TM gap above band 2 of a rectangular photonic crystal of round rods, with plane group p2mg

Light in the plane of an infinite crystal obeys −∇²E = (2πν)² εE, for the field perpendicular to the plane, where ν is 1 over the vacuum wavelength. The cell is spanned by perpendicular vectors of lengths 1 and 1.25. With centres in fractional coordinates, ε = 16 in discs of radius 0.1 centred at (1/4, 0.35) and (3/4, 0.65); and ε = 2 elsewhere. Bound max ν₂(k) and min ν₃(k) over the Brillouin zone.

Bounds, including that on |k|, are rounded outwards (lower ones down, upper ones up). So are the percentages that bound gap/midgap, which come from the printed bounds on ν.

Wave vectors are listed in the reciprocal basis, so exp(2πi G·r) is periodic for integers G = (h, j), and |G|² = h² + 0.64j². The discs fill f = 2×π×0.1²/1.25 ≈ 0.05027 of the cell. So ε has mean 2.704 and Fourier coefficients 14 × f F S, where F = 2J₁(x)/x at x = 2π|G| × radius, and S is the mean of exp(−2πi G·r) over the centres. These are the first few, with each entry calculated from unrounded values:

G | G² | x | F | S | coefficient
(0, 1) | 0.64 | 0.50 | 0.969 | −0.588 | −0.401
(1, 0) | 1 | 0.63 | 0.951 | 0 | 0
(1, 1) | 1.64 | 0.80 | 0.921 | −0.809 | −0.524
(0, 2) | 2.56 | 1.01 | 0.879 | −0.309 | −0.191
(1, 2) | 3.56 | 1.19 | 0.834 | 0.951 | 0.558
(2, 0) | 4 | 1.26 | 0.815 | −1 | −0.574
(2, 1) | 4.64 | 1.35 | 0.788 | 0.588 | 0.326

Write [g] for a function's matrix in the kept plane waves. Ritz's method, with [ε], gives upper bounds. By Cauchy–Schwarz, multiplication by a positive g is at least the operator that is [1/g]⁻¹ on those waves and 0 on the rest. Apply that to g = c − ε, with a constant c > 16. The omitted waves then decouple and see ε = c. So replacing [ε] by c − [1/g]⁻¹ gives lower bounds, so long as each omitted wave has |k + G|² ≥ cν².

For example, at k = (0, 1/2) keep the two waves with |k + G|² = 0.16, the next having 1.16. The better standing wave puts 0.0503 + 0.0286 of its square in the discs, so its Ritz value is ν² ≈ 0.16/(0.0789×16 + 0.9211×2), and ν₁ ≤ 0.228. For ν = 0.198, c ≈ 29.59, and the replacement's larger eigenvalue is c − 1/(0.0789×0.073584 + 0.9211×0.036245) ≈ 4.074, at most |k|²/ν² ≈ 4.081. So ν₁ ≥ 0.198 there.

Symmetry and time reversal leave 1/4 of the zone, a quadrilateral with corners Γ = (0, 0), Y = (0, 1/2), X = (1/2, 0) and S = (1/2, 1/2). There |k| ≤ 0.6404, so c = (least omitted |G| − 0.6404)²/0.56², rounded down, serves up to ν = 0.56. Where a coarse search puts the edges:

waves | next G² | c | ν₂ at Γ | ν₃ at (3/8, 1/2) | time
15 | 4 | 5.89 | ≤ 0.411, no lower bound | ≤ 0.438, no lower bound | 4 ms
47 | 11.56 | 24.2 | [0.364, 0.394] | [0.419, 0.432] | 10 ms
133 | 35.24 | 89.4 | [0.3877, 0.3905] | [0.4287, 0.4298] | 45 ms
353 | 89.96 | 249 | [0.38972, 0.39031] | [0.42938, 0.42959] | 0.3 s

With 353 waves, the symmetry points and corners have:

k | vacuum ν² | ν₂ | ν₃
Γ | 0, 16/25 (×2) | [0.389, 0.391] | [0.482, 0.484]
Y | 4/25 (×2), 29/25 (×4) | [0.257, 0.258] | [0.476, 0.478]
X | 1/4 (×2), 0.89 (×4) | [0.287, 0.289] | [0.519, 0.521]
S | 0.41 (×4) | [0.325, 0.327] | [0.446, 0.447]

The quadratic form is convex in k. So on a triangle, the top Ritz value in the centre's two lowest states is greatest at a corner, and bounds ν₂ from above. Five triangles give ν₂ ≤ 0.4270:

corners | its ν there
Γ, (0, 1/4), (1/4, 1/4) | 0.4121, 0.3506, 0.3618
Γ, X, (1/4, 1/4) | 0.4270, 0.3569, 0.3710
(0, 1/4), Y, (1/4, 1/4) | 0.3455, 0.2638, 0.3704
(1/4, 1/4), Y, S | 0.3673, 0.2703, 0.3896
(1/4, 1/4), X, S | 0.3894, 0.3147, 0.3605

For ν₃, take the lower-bound form, replace it by its tangent in k at the centre, and add a large penalty, of rank two, on its own two lowest states there. The least eigenvalue is then at most ν₃², and concave in k, so it's least at a corner. Five triangles give ν₃ ≥ 0.3956:

corners | its ν there
Γ, Y, (1/4, 1/4) | 0.4454, 0.4530, 0.4454
Γ, X, (1/4, 1/4) | 0.4553, 0.4495, 0.4429
(1/4, 1/4), Y, (1/4, 1/2) | 0.4402, 0.4667, 0.4438
(1/4, 1/4), (1/4, 1/2), S | 0.4459, 0.4369, 0.3956
(1/4, 1/4), X, S | 0.4272, 0.4903, 0.3972

Now bisect the worst cell repeatedly, each half keeping its parent's bound if that is better.

triangles | max ν₂ ≤ | min ν₃ ≥ | gap/midgap ≥ | time
2 + 2 | 0.4564 | 0.3238 | not proved | 0.2 s
5 + 5 | 0.4270 | 0.3956 | not proved | 0.5 s
20 + 20 | 0.3908 | 0.4268 | 8.8% | 2.1 s
80 + 80 | 0.3904 | 0.4287 | 9.3% | 9.6 s

So 0.3904 < ν < 0.4287 has no TM mode. Conversely ν₂ ≥ 0.38972 at Γ and ν₃ ≤ 0.4290 at (25/64, 1/2), which encloses both edges and limits the ratio to 9.6%. Before rounding, the cutoff's uncertainty in those two levels makes up 96% of the enclosures' combined width. Those two Ritz states hold 75% and 16% of their electric energy where ε = 16.

TE modes fill this gap: band 2 runs from below 0.278 at Y to above 0.529 at Γ.

With 147 waves and other sizes:

radius | max ν₂ | min ν₃
0.085 | [0.418, 0.423] | [0.435, 0.437]
0.095 | [0.396, 0.401] | [0.430, 0.432]
0.105 | [0.376, 0.382] | [0.425, 0.427]
0.115 | [0.359, 0.364] | [0.419, 0.421]

Raising ε anywhere lowers every frequency, so 0.401 < ν < 0.425 stays free of TM modes even if each radius errs independently by up to 0.005.